Bound states of a waveguide junction with four leads

· · · · ← A · · ·
· · · · · B · · ↑
· · · · C D E F G
· · · · · · H · ·
· · · · I J K L M
· N O P Q R · · ↓
← S · T · U · · ·

The lettered columns are 3, 3, 2, 2, 2, 2, 1 and 3 wide, and the rows, from the top, 3, 2, 3, 3, 3, 2 and 2 high. Each arrow continues its row or column to infinity. With hard walls, bound the eigenvalues λₙ of −∇² below the continuum.

Bounds are rounded outwards (lower ones down, upper ones up). Gaps and binding energies come from the printed numbers.

The leads are 2 and 3 wide, so the continuum's edge is π²/9 = 1.096623. Hersch's method gives each shared border its own number p, and adds p∫ψ² over that border to the energy on one side and −p∫ψ² on the other, which changes nothing in total. Each piece then separates into intervals with these Robin coefficients at their ends (∞ at walls), and λ₁ is at least the lowest piece's level. The table gives each interval's two coefficients and its ground state, with rounded constants and coordinates measured within the piece, and adds up the exact levels, each rounded down.

piece | x ends: ground state | y ends: ground state | level ≥
A | (0.62, ∞): sin(1.05(2−x)) | (−0.66, ∞): sinh(0.631(3−y)) | 1.106 − 0.398 = 0.708
B | (∞, ∞): sin(πx/2) | (−1.32, 0.66): cosh(1.32(2−y) + 0.55) | 2.467 − 1.755 = 0.712
C | (∞, −0.73): sinh(0.615x) | (∞, ∞): sin(πy/3) | −0.379 + 1.096 = 0.717
D | (0.73, −0.32): sinh(0.150x + 0.21) | (∞, 1.32): sin(0.856y) | −0.023 + 0.731 = 0.708
E | (0.32, 0.45): cos(0.581x − 0.50) | (0.16, ∞): sin(0.609(3−y)) | 0.337 + 0.371 = 0.708
F | (−0.45, 0.18): cosh(0.620(1−x) + 0.30) | (∞, ∞): sin(πy/3) | −0.385 + 1.096 = 0.711
G | (−0.18, ∞): sin(0.374(3−x)) | (∞, 0.62): sin(0.753y) | 0.139 + 0.567 = 0.706
H | (∞, ∞): sin(πx/2) | (−1.32, −0.16): cosh(1.32(3−y) − 0.12) | 2.467 − 1.746 = 0.721
I | (∞, −0.16): sin(0.668x) | (−0.02, ∞): sin(0.511(3−y)) | 0.445 + 0.260 = 0.705
J | (0.16, 0.26): cos(0.441x − 0.35) | (0.47, ∞): sin(0.717(3−y)) | 0.194 + 0.514 = 0.708
K | (−0.26, 0.45): sinh(0.140(2−x) + 0.32) | (∞, 1.32): sin(0.856y) | −0.020 + 0.731 = 0.711
L | (−0.45, 0.18): cosh(0.620(1−x) + 0.30) | (∞, ∞): sin(πy/3) | −0.385 + 1.096 = 0.711
M | (−0.18, ∞): sin(0.374(3−x)) | (0.62, ∞): sin(0.753(3−y)) | 0.139 + 0.567 = 0.706
N | (∞, −0.61): sinh(0.572x) | (0.51, ∞): sin(1.02(2−y)) | −0.327 + 1.035 = 0.708
O | (0.61, −1.32): cosh(1.32x + 0.50) | (∞, ∞): sin(πy/2) | −1.744 + 2.467 = 0.723
P | (1.32, −0.87): sinh(0.858x + 0.78) | (1.34, ∞): sin(1.20(2−y)) | −0.737 + 1.451 = 0.714
Q | (0.87, −0.24): sin(0.273x + 0.30) | (∞, 0.02): sin(0.798y) | 0.074 + 0.636 = 0.710
R | (0.24, ∞): sin(0.914(2−x)) | (1.34, −0.47): sinh(0.353y + 0.27) | 0.835 − 0.125 = 0.710
S | (1.33, ∞): sin(0.856(3−x)) | (∞, −0.51): sinh(0.123y) | 0.733 − 0.016 = 0.717
T | (∞, ∞): sin(πx/2) | (∞, −1.34): sinh(1.33y) | 2.467 − 1.761 = 0.706
U | (∞, ∞): sin(πx/2) | (∞, −1.34): sinh(1.33y) | 2.467 − 1.761 = 0.706

The lead at S, with p = −1.33, has π²/4 − 1.33² ≥ 0.698 and the leads at A, G and M, with p = −0.62, have π²/9 − 0.62² ≥ 0.712. So λ₁ ≥ 0.698.

Cutting off a lead 1.5 widths down with a Robin wall of coefficient κ leaves a tail that costs at least its threshold minus κ². So λₙ is at least the smaller of that and the cut region's n-th level, which finite elements bound by Lehmann–Goerisch. The same functions, with tails that decay at the rate κ, give upper bounds. Binding is the edge minus the upper bound.

n | widest lead's κ | lower | upper | binding/edge | gap/binding
1 | 0.5443 | 0.800208 | 0.800235 | 27.0% | 0.0091%
2 | 0.3739 | 0.956726 | 0.956766 | 12.8% | 0.029%
3 | 0.2811 | 1.01750 | 1.01756 | 7.21% | 0.076%

Neumann cuts at the arrows' tails (Robin ones in narrower leads) leave level 4 at or above 1.109, so exactly three levels lie below the edge. The maps give the trial probabilities in percent (uncertified), with the sign of ψ, or ± where both signs matter.

n = 1, with under 1% in the leads:
 ·  ·  ·  · <1  ·  ·  ·
 ·  ·  ·  · <1  ·  ·  ·
 ·  ·  · <1 <1 <1 <1 <1
 ·  ·  ·  ·  · <1  ·  ·
 ·  ·  · 20 40 13  2  2
<1 <1 <1 11 12  ·  ·  ·
<1  · <1  · <1  ·  ·  ·

n = 2, with 10% in the leads:
  ·   ·   ·   ·  <1   ·   ·   ·
  ·   ·   ·   ·  +1   ·   ·   ·
  ·   ·   ·  +2 +17 +29 +13 +27
  ·   ·   ·   ·   ·  +1   ·   ·
  ·   ·   ·  <1  <1  <1  <1  <1
 <1  <1  <1  <1  <1   ·   ·   ·
 <1   ·  <1   ·  <1   ·   ·   ·

n = 3, with 26% in the leads:
  ·   ·   ·   ·  <1   ·   ·   ·
  ·   ·   ·   ·  <1   ·   ·   ·
  ·   ·   ·  <1  <1  <1  <1  <1
  ·   ·   ·   ·   ·  <1   ·   ·
  ·   ·   ·  −3  −2  +9 +12 +44
 <1  <1  <1  −2  −2   ·   ·   ·
 <1   ·  <1   ·  <1   ·   ·   ·